Testing the largest local energy for a quadratic-plus-quartic potential in five dimensions

(a) A particle in five dimensions has H = −∇² + V with V = r⁴ − r²/4 (ħ²/2m = 1). E₀ is its lowest energy with angular momentum ℓ = 1. Writing ψ = rYf(r), with Y a spherical harmonic, makes f a radial function in 7 dimensions, with ∇²f = f″ + 6f′/r and weight r⁶. Let φ > 0 stand for f and have −φ′/φ = W, where W = −2r². Prove or refute the claim E₀ ≤ sup Hφ/φ.
(b) As in (a), with V = r⁴ − 4r² and W = −2r² − r/2.

Bounds are rounded outwards (lower ones down, upper ones up). Gaps and percentages come from the rounded numbers as printed.

(a) The local energy is U = Hφ/φ = V + div W − W², where div W = W′ + 6W/r. Here
  div W = −16r and W² = 4r⁴
  U = −3r⁴ − r²/4 − 16r
  −U = 3r⁴ + r²/4 + 16r ≥ 0
so sup U ≤ 0. That would bound E₀ if φ were a trial state, but it is not normalizable.

The other half of Barta's inequality, E₀ ≥ inf U, holds for any other W too, and needs no decay. With W = ar, U = r⁴ − (a² + 1/4)r² + 7a, and inf U is largest near a = 1.87. For W = 2r,
  div W = 14 and W² = 4r²
  U = r⁴ − 17r²/4 + 14
  U − 607/64 = r⁴ − 17r²/4 + 289/64 = (r² − 17/8)² ≥ 0
so E₀ ≥ 607/64 > 9.48. That exceeds 0, so the claim is false.

Upper bound. The state f = e^(−ar²/2) has ⟨rⁿ⁺²⟩/⟨rⁿ⟩ = (n + 7)/(2a), and kinetic energy 7a/2. So ⟨H⟩ = 7a/2 + 63/(4a²) − 7/(8a), which has a minimum near a = 2.04, and a = 2 gives E₀ ≤ 7 + 63/16 − 7/16 = 21/2 = 10.5.

So 9.48 ≤ E₀ ≤ 10.50, a gap of 9.8% of the height above the bottom of the well (10.4). Numerically (uncertified) E₀ ≈ 10.411. On the same scale the lower bound misses it by 9.0%, and the upper by 0.86%.

(b) Here
  div W = −16r − 7/2 and W² = 4r⁴ + 2r³ + r²/4
  U = −3r⁴ − 2r³ − 17r²/4 − 16r − 7/2
  −7/2 − U = 3r⁴ + 2r³ + 17r²/4 + 16r ≥ 0
so sup U ≤ −7/2 = −3.5. That would bound E₀ if φ were a trial state, but it is not normalizable.

With W = ar, U = r⁴ − (a² + 4)r² + 7a, and inf U is largest near a = 1.25. For W = r,
  div W = 7 and W² = r²
  U = r⁴ − 5r² + 7
  U − 3/4 = r⁴ − 5r² + 25/4 = (r² − 5/2)² ≥ 0
so E₀ ≥ 3/4 = 0.75. That exceeds −7/2, so the claim is false.

Upper bound. Take f = χ = r² e^(−r²), so that f′/χ = 2/r − 2r. Averaging over the normalized χ², ⟨rⁿ⁺²⟩/⟨rⁿ⟩ = (n + 11)/4, so ⟨1/r²⟩ = 4/9, ⟨r²⟩ = 11/4 and ⟨r⁴⟩ = 143/16. Then
  kinetic = ⟨4r² − 8 + 4/r²⟩ = 11 − 8 + 16/9 = 43/9
  potential = ⟨r⁴ − 4r²⟩ = 143/16 − 11 = −33/16
and E₀ ≤ 43/9 − 33/16 = 391/144 < 2.72.

So 0.75 ≤ E₀ ≤ 2.72, a gap of 30% of the height above the bottom of the well (6.55). Numerically (uncertified) E₀ ≈ 2.554. On the same scale the lower bound misses it by 28%, and the upper by 2.5%.